Density-matrix bounds for H₂BAsH₂ as the orbital space grows

The model geometry is Cs, with these bond lengths in Å: B–As 1.99; B–H1, B–H2 1.20; As–H3, As–H4 1.51. Angles: H1–B–As 120°, H3–As–B 100°. Dihedrals: H1–B–As–H3 45°, H2–B–As–H3 −144°. H(M) is the Coulomb Hamiltonian of 10 electrons in the 5 highest filled orbitals of restricted Hartree–Fock/cc-pVDZ and the first M − 5 of their MP2 natural virtual orbitals, with 16 inner orbitals (12 a′, 4 a″) kept full. This finite model is defined by its integrals in double precision, and its lower bounds say nothing about the continuum.

Orbitals (Cs labels; main atomic weights; outer means beyond the valence shells):
1 (a′): σ(B–H); H1/H2 1s 37%, B 2s 34%
2 (a″): mixed; B 2p 31%, H1/H2 1s 24%, As 4p 22%
3 (a″): σ(B–H, As–H); H3/H4 1s 33%, H1/H2 1s 24%, As 4p 21%
4 (a′): σ(B–As); As 4p 40%, B 2p 30%
5 (a′): on As; As 4p 72%, B 2p 12%
6 (a′): σ*(B–As); As 4p 35%, B 2p 31%, non-valence 12%
7 (a″): σ*(As–H); As 4p 50%, H3/H4 1s 39%
8 (a′): partly outer
9 (a″): σ*(B–H); B 2p 36%, H1/H2 1s 35%, non-valence 25%
10 (a′): σ*(B–H); H1/H2 1s 46%, B 2s 29%
11 (a′): σ*(B–As, As–H); H3/H4 1s 28%, As 4p 22%, As 4s 16%, non-valence 13%

E(M) is its lowest singlet eigenvalue, in millihartree (mEh) from the Hartree–Fock determinant Φ, at −2261.1518 hartree. How tight are the lower bounds at M = 6, 7, 8, 9, 10 and 11, and does a bound for one space hold in the next?

Energy bounds are rounded outwards (lower ones down, upper ones up), and the tabulated MP2, CCSD and CCSD(T) energies towards E. The gaps and percentages that follow come from the printed numbers, and are rounded up where marked ≤.

⟨H⟩ is linear in the one- and two-electron density matrices (the moments), so its minimum under conditions that every state obeys is a lower bound, here certified in interval arithmetic. The minimizing moments are called the optimum. With annihilators a, occupations n = a†a and their total N, ⟨B†B⟩ ≥ 0 for any linear combination B of monomials aa (D), a†a† (Q) or a†a (G). For aaa (T1) or a†aa (T2), the three-electron terms cancel in ⟨B†B + BB†⟩ ≥ 0. The moments are spin-invariant, and obey the sum rules ⟨X(N − 10)⟩ = ⟨XS_z⟩ = 0 for X = 1 or a†a.

The MP2 occupations of orbitals 6 to 11 are 0.024, 0.019, 0.016, 0.013, 0.010, 0.0092. Full CI gives the trial states Ψ, which are numerically exact.
M | determinants | totally symmetric singlet functions | distinct moments | E ≤
6 | C(6,5)² = 36 | 13 | 204 | −10.7131
7 | C(7,5)² = 441 | 104 | 353 | −22.7132
8 | C(8,5)² = 3,136 | 606 | 583 | −36.3955
9 | C(9,5)² = 15,876 | 2,676 | 906 | −47.56
10 | C(10,5)² = 63,504 | 9,772 | 1,358 | −62.20
11 | C(11,5)² = 213,444 | 30,632 | 1,969 | −75.26

Lower bounds, each with its gap over the correlation energy −E(M) and its seconds (– was not run):
M | DQ | DQG | DQG+T1 | DQG+T1+T2
6 | −10.7132 (≤ 0.00094%, 0.05) | −10.7132 (≤ 0.00094%, 0.1) | −10.7132 (≤ 0.00094%, 0.2) | −10.7132 (≤ 0.00094%, 0.7)
7 | −35.84 (58%, 0.1) | −23.777 (4.7%, 0.2) | −22.974 (1.1%, 0.4) | −22.7178 (0.020%, 2.4)
8 | −134.6 (270%, 0.3) | −43.20 (19%, 0.5) | −37.988 (4.4%, 1.1) | −36.4788 (0.23%, 7.4)
9 | −254 (434%, 1.2) | −60.85 (28%, 1.1) | −51.74 (8.8%, 4.0) | –
10 | −465 (648%, 2.4) | −83.6 (34%, 3.6) | −68.57 (10%, 9.3) | –
11 | −864 (1048%, 5.3) | −102.7 (36%, 8.4) | −84.93 (13%, 13) | –
At M = 6 there are only two holes, for which Q is exact.

At M = 7 (moments are uncertified), the DQG optimum violates T1, for example on orbitals 2 [mixed], 3 [σ(B–H, As–H)], 4 [σ(B–As)], 5 [on As], 6 [σ*(B–As)] and 7 [σ*(As–H)]. Take B₁ = a₅↑a₄↓a₂↑, B₂ = a₅↑a₄↓a₃↑, B₃ = a₅↑a₄↑a₃↓ and B₄ = a₇↑a₆↓a₅↑ (braces are anticommutators).
rounded mean of | Ψ | DQG
{B₁†, B₁} = n₂↑n₄↓n₅↑ + (1−n₂↑)(1−n₄↓)(1−n₅↑) = 1 − n₂↑ − n₄↓ − n₅↑ + n₂↑n₄↓ + n₂↑n₅↑ + n₄↓n₅↑ | 0.98138 | 0.98172
{B₂†, B₂} = n₃↑n₄↓n₅↑ + (1−n₃↑)(1−n₄↓)(1−n₅↑) | 0.98079 | 0.98117
{B₃†, B₃} = n₃↓n₄↑n₅↑ + (1−n₃↓)(1−n₄↑)(1−n₅↑) | 0.97981 | 0.98041
{B₄†, B₄} = n₅↑n₆↓n₇↑ + (1−n₅↑)(1−n₆↓)(1−n₇↑) | 0.00193 | 0.00117
{B₁†, B₂} = [n₄↓n₅↑ − (1−n₄↓)(1−n₅↑)]a†₂↑a₃↑ = −(1 − n₄↓ − n₅↑)a†₂↑a₃↑ | −0.00222 | −0.00185
{B₁†, B₃} = [n₅↑ + (1−n₅↑)]a†₂↑a†₄↓a₄↑a₃↓ = a†₂↑a†₄↓a₄↑a₃↓ | −0.00073 | −0.00087
{B₁†, B₄} = [n₅↑ + (1−n₅↑)]a†₂↑a†₄↓a₇↑a₆↓ = a†₂↑a†₄↓a₇↑a₆↓ | 0.01915 | 0.02036
{B₂†, B₃} = [n₅↑ + (1−n₅↑)]a†₃↑a†₄↓a₄↑a₃↓ = a†₃↑a†₄↓a₄↑a₃↓ | −0.00083 | −0.00096
{B₂†, B₄} = [n₅↑ + (1−n₅↑)]a†₃↑a†₄↓a₇↑a₆↓ = a†₃↑a†₄↓a₇↑a₆↓ | 0.01900 | 0.02047
{B₃†, B₄} = [n₅↑ + (1−n₅↑)]a†₃↓a†₄↑a₇↑a₆↓ = a†₃↓a†₄↑a₇↑a₆↓ | −0.02147 | −0.02379
For B = B₁ + B₂ − B₃ − 37B₄, the last column gives ⟨B†B + BB†⟩ = 0.98172 + 0.98117 + 0.98041 + 1369×0.00117 − 2×0.00185 + 2×0.00087 − 74×0.02036 + 2×0.00096 − 74×0.02047 − 74×0.02379 = −0.23689, against 1.17095 in Ψ. Alone, this 4×4 block gives E ≥ −23.766, closing 1.0% of the gap.

At M = 7, the DQG optimum violates T2, for example on orbitals 4 [σ(B–As)], 5 [on As] and 7 [σ*(As–H)]. Take B₁ = a†₅↓a₇↑a₄↑ and B₂ = a†₅↓a₇↑a₅↑.
rounded mean of | Ψ | DQG
{B₁†, B₁} = n₄↑(1−n₅↓)n₇↑ + (1−n₄↑)n₅↓(1−n₇↑) = n₅↓ − n₄↑n₅↓ + n₄↑n₇↑ − n₅↓n₇↑ | 0.0041 | 0.0055
{B₂†, B₂} = n₅↑(1−n₅↓)n₇↑ + (1−n₅↑)n₅↓(1−n₇↑) | 0.0018 | 0.0006
{B₁†, B₂} = [(1−n₅↓)n₇↑ − n₅↓(1−n₇↑)]a†₄↑a₅↑ = −(n₅↓ − n₇↑)a†₄↑a₅↑ | −0.0018 | −0.0026
In the last column the cross term's size exceeds the Cauchy–Schwarz limit √(0.0055×0.0006) = 0.0018. For B = B₁ + 2B₂, ⟨B†B + BB†⟩ = 0.0055 + 4×0.0006 − 4×0.0026 = −0.0025, against 0.0041 in Ψ. Alone, this 2×2 block gives E ≥ −23.713, closing 6.0% of the gap.

At M = 8, the DQG optimum violates T1, for example on orbitals 4 [σ(B–As)], 5 [on As], 6 [σ*(B–As)] and 8 [partly outer]. Take B₁ = a₈↑a₆↑a₄↑ and B₂ = a₈↑a₆↑a₅↑.
rounded mean of | Ψ | DQG
{B₁†, B₁} = n₄↑n₆↑n₈↑ + (1−n₄↑)(1−n₆↑)(1−n₈↑) = 1 − n₄↑ − n₆↑ − n₈↑ + n₄↑n₆↑ + n₄↑n₈↑ + n₆↑n₈↑ | 0.0030 | 0.0018
{B₂†, B₂} = n₅↑n₆↑n₈↑ + (1−n₅↑)(1−n₆↑)(1−n₈↑) | 0.0023 | 0.0006
{B₁†, B₂} = [n₆↑n₈↑ − (1−n₆↑)(1−n₈↑)]a†₄↑a₅↑ = −(1 − n₆↑ − n₈↑)a†₄↑a₅↑ | 0.0022 | 0.0023
In the last column the cross term's size exceeds the Cauchy–Schwarz limit √(0.0018×0.0006) = 0.0010. For B = B₁ − B₂, ⟨B†B + BB†⟩ = 0.0018 + 0.0006 − 2×0.0023 = −0.0022, against 0.0009 in Ψ. Alone, this 2×2 block gives E ≥ −43.11, closing 1.3% of the gap.

At M = 8, the DQG optimum violates T2, for example on orbitals 2 [mixed], 3 [σ(B–H, As–H)], 4 [σ(B–As)], 6 [σ*(B–As)] and 7 [σ*(As–H)]. Take B₁ = a†₄↓a₇↑a₆↑, B₂ = a†₇↓a₇↑a₃↑ and B₃ = a†₇↓a₇↑a₂↑.
rounded mean of | Ψ | DQG
{B₁†, B₁} = (1−n₄↓)n₆↑n₇↑ + n₄↓(1−n₆↑)(1−n₇↑) = n₄↓ − n₄↓n₆↑ − n₄↓n₇↑ + n₆↑n₇↑ | 0.9691 | 0.9735
{B₂†, B₂} = n₃↑n₇↑(1−n₇↓) + (1−n₃↑)(1−n₇↑)n₇↓ | 0.0026 | 0.0009
{B₃†, B₃} = n₂↑n₇↑(1−n₇↓) + (1−n₂↑)(1−n₇↑)n₇↓ | 0.0025 | 0.0007
{B₁†, B₂} = −[n₇↑ + (1−n₇↑)]a†₆↑a†₇↓a₄↓a₃↑ = −a†₆↑a†₇↓a₄↓a₃↑ | 0.0213 | 0.0348
{B₁†, B₃} = −[n₇↑ + (1−n₇↑)]a†₆↑a†₇↓a₄↓a₂↑ = −a†₆↑a†₇↓a₄↓a₂↑ | 0.0163 | 0.0274
{B₂†, B₃} = [n₇↑(1−n₇↓) − (1−n₇↑)n₇↓]a†₃↑a₂↑ = (n₇↑ − n₇↓)a†₃↑a₂↑ | −0.0004 | −0.0004
For B = B₁ − 11B₂ − 10B₃, the last column gives ⟨B†B + BB†⟩ = 0.9735 + 121×0.0009 + 100×0.0007 − 22×0.0348 − 20×0.0274 − 220×0.0004 = −0.2492, against 0.6511 in Ψ. Alone, this 3×3 block gives E ≥ −42.87, closing 4.8% of the gap.

The best bounds enclose the fall in E at each step. The last two columns name the first trial state that lies below the smaller space's lower bound.
step | at least | at most | undercuts DQG | undercuts DQ
6 → 7 | −10.7132 − (−22.7132) = 12 | −10.7131 − (−22.7178) = 12.0047 | M = 7 | M = 7
7 → 8 | −22.7178 − (−36.3955) = 13.6777 | −22.7132 − (−36.4788) = 13.7656 | M = 8 | M = 8
8 → 9 | −36.4788 − (−47.56) = 11.0812 | −36.3955 − (−51.74) = 15.3445 | M = 9 | none here
9 → 10 | −51.74 − (−62.20) = 10.46 | −47.56 − (−68.57) = 21.01 | M = 10 | none here
10 → 11 | −68.57 − (−75.26) = 6.69 | −62.20 − (−84.93) = 22.73 | none here | none here
So a bound does not carry over: the best one for M = 6, 7, 8, 9 or 10 is provably false in the next space.

Floating-point approximations, and the side of E(M) on which the bounds put them:
M | MP2 | CCSD | CCSD(T)
6 | −6.8 above | −10.7131 undecided | −10.7131 undecided
7 | −14.9 above | −22.7003 above | −22.7092 above
8 | −26.7 above | −36.14 above | −36.308 above
9 | −36.3 above | −47.18 above | −47.45 above
10 | −46.6 above | −61.69 above | −62.05 above
11 | −55.7 above | −74.42 above | −75.03 above
With all 40 virtual orbitals, MP2 gives −160.5.